Bosons with three-body repulsion on the chain at filling 1

Each site of the infinite chain holds any number of bosons, n = b†b. A site has 2 neighbours.
H = −Σ_⟨ij⟩ K_ij + Σ u_i, with K_ij = b_i†b_j + h.c. and u = n(n − 1)(n − 2).
Bound e, the lowest energy per site at mean density ⟨n⟩ = 1.

Bounds and percentage ranges are rounded outwards (lower ends down, upper ends up). Gaps and other percentages come from the printed numbers.

Anderson's bound writes H as a sum of overlapping cluster Hamiltonians h, each at least its lowest level. A chemical potential handles the density: replacing u by v = u + 1.1n shifts e by 1.1. Each h conserves N = Σ n, so small N can be diagonalized (levels at or near the minimum are rounded down, to certified floors). For the tail of large N, h is bounded by a sum of one-site floors, since ±K_ij ≤ n_i + n_j.
A bond has h = −K₁₂ + ½(v₁ + v₂). On |1, 1⟩, |2, 0⟩ (symmetrized) it is [1.1, −2; −2, 1.1]. For N = 0…4 the lowest levels are 0, −0.45, −0.9001, −0.891, −0.161. For whole n the floor is 0.5n³ − 1.5n² + 0.55n ≥ 3n − 7.35 on each end, so h ≥ 3N − 14.7, which is at least 0.3 from N = 5 on. So e ≥ −1.1 − 0.9001 ≥ −2.001.

For the star of bonds around a site, let h be 0.57u + 0.73n at the centre, plus the mean of 0.43u + 0.75n − K over its 2 neighbours. For N = 0…6 the lowest levels are 0, −0.177, −0.353, −0.4029, −0.3, 0.034, 0.738. For whole n the floor is 0.57n³ − 1.71n² + 0.87n ≥ n − 2.54 on the centre and 0.215n³ − 0.645n² + 0.305n ≥ n − 2.25 on each of 2 tips, so h ≥ N − 7.04, which is at least −0.04 from N = 7 on. The stars add up to H with u replaced by u + 1.48n, so e ≥ −1.48 − 0.4029 ≥ −1.883.

Trial states bound e from above. The best Gutzwiller product of one-site states that was found has probabilities P(0), P(1), … ≈ 0.286, 0.449, 0.244, 0.021, <0.001, … with |⟨b⟩| = 0.96. From its unrounded amplitudes, on-site energy 0.1335 and hopping −1.8241 give e ≤ −1.690. Products of clusters of 2 sites, holding 1/2 of the bonds, give −1.719. Matrix-product states of bond dimension 2, 4, 8 and 12 give −1.771, −1.780, −1.781 and −1.782.

In the table, a cluster's bonds first have equal weights within a class, each with its share of its ends. Then each u, n and bond gets its own weight. The chemical potential is optimized for every entry. Sectors up to the listed N are certified one by one, on symmetric states, which hold the lowest level by Perron–Frobenius. Gaps from the reweighted bounds to −1.782 are relative to T = 1.87, the size of the hopping energy in the matrix-product state.
clusters | sites | N ≤ | states in the largest sector | e ≥ (equal) | e ≥ (reweighted) | gap | seconds
bonds | 2 | 24 | 13 | −2.001 | −2.001 | 12% | 0.04
stars | 3 | 8 | 25 | −1.884 | −1.883 | 5.4% | 0.05
4 consecutive sites | 4 | 10 | 146 | −1.848 | −1.841 | 3.2% | 0.1
5 consecutive sites | 5 | 13 | 1204 | −1.831 | −1.820 | 2.0% | 0.4
6 consecutive sites | 6 | 15 | 7752 | −1.821 | −1.809 | 1.4% | 2
7 consecutive sites | 7 | 17 | 50556 | −1.814 | −1.802 | 1.1% | 18

Once averaged over the lattice's symmetries, a state has the same ⟨n⟩, ⟨u⟩ and ⟨K⟩ throughout each class, and reweighting exploits that. The optimum of the equally weighted 7 consecutive sites has these uncertified averages:
part | averages | its best share of the class's u or K
α: 2 sites of degree 1 | ⟨n⟩ = 1.00, ⟨u⟩ = 0.058 | 0.04
β: 2 sites of degree 2 | ⟨n⟩ = 1.02, ⟨u⟩ = 0.085 | 0.22
γ: 2 sites of degree 2 | ⟨n⟩ = 0.99, ⟨u⟩ = 0.085 | 0.46
δ: 1 site of degree 2 | ⟨n⟩ = 0.99, ⟨u⟩ = 0.083 | 0.28
2 bonds α–β | ⟨K⟩ = 1.95 | 0.11
2 bonds β–γ | ⟨K⟩ = 1.88 | 0.35
2 bonds γ–δ | ⟨K⟩ = 1.85 | 0.54
After reweighting, ⟨u⟩ = 0.084 to 0.085 on sites and ⟨K⟩ = 1.89 on bonds. Leaving the weights of n, of u or of the bonds unoptimized gives −1.809, −1.810 or −1.813. With all weights free, also making equivalent sites agree on every P(n) up to n = 4 adds nothing visible. Thus −1.802 ≤ e ≤ −1.782, and the Gutzwiller bound is too high by 4.9% to 6.0% of T.

With the hopping scaled by s, using reweighted 6 consecutive sites:
s | e ≥ | Gutzwiller e ≤ | its largest |⟨b⟩|
1/4 | −0.429 | −0.384 | 0.90
1/2 | −0.878 | −0.801 | 0.93
3/4 | −1.339 | −1.239 | 0.94
5/4 | −2.285 | −2.150 | 0.96
3/2 | −2.764 | −2.616 | 0.97
2 | −3.731 | −3.562 | 0.98
As e is concave in s, the true hopping energy at s = 1 is at least (−3.731 + 1.782)/1 = −1.949 and at most (−1.782 + 0.878)/0.5 = −1.808.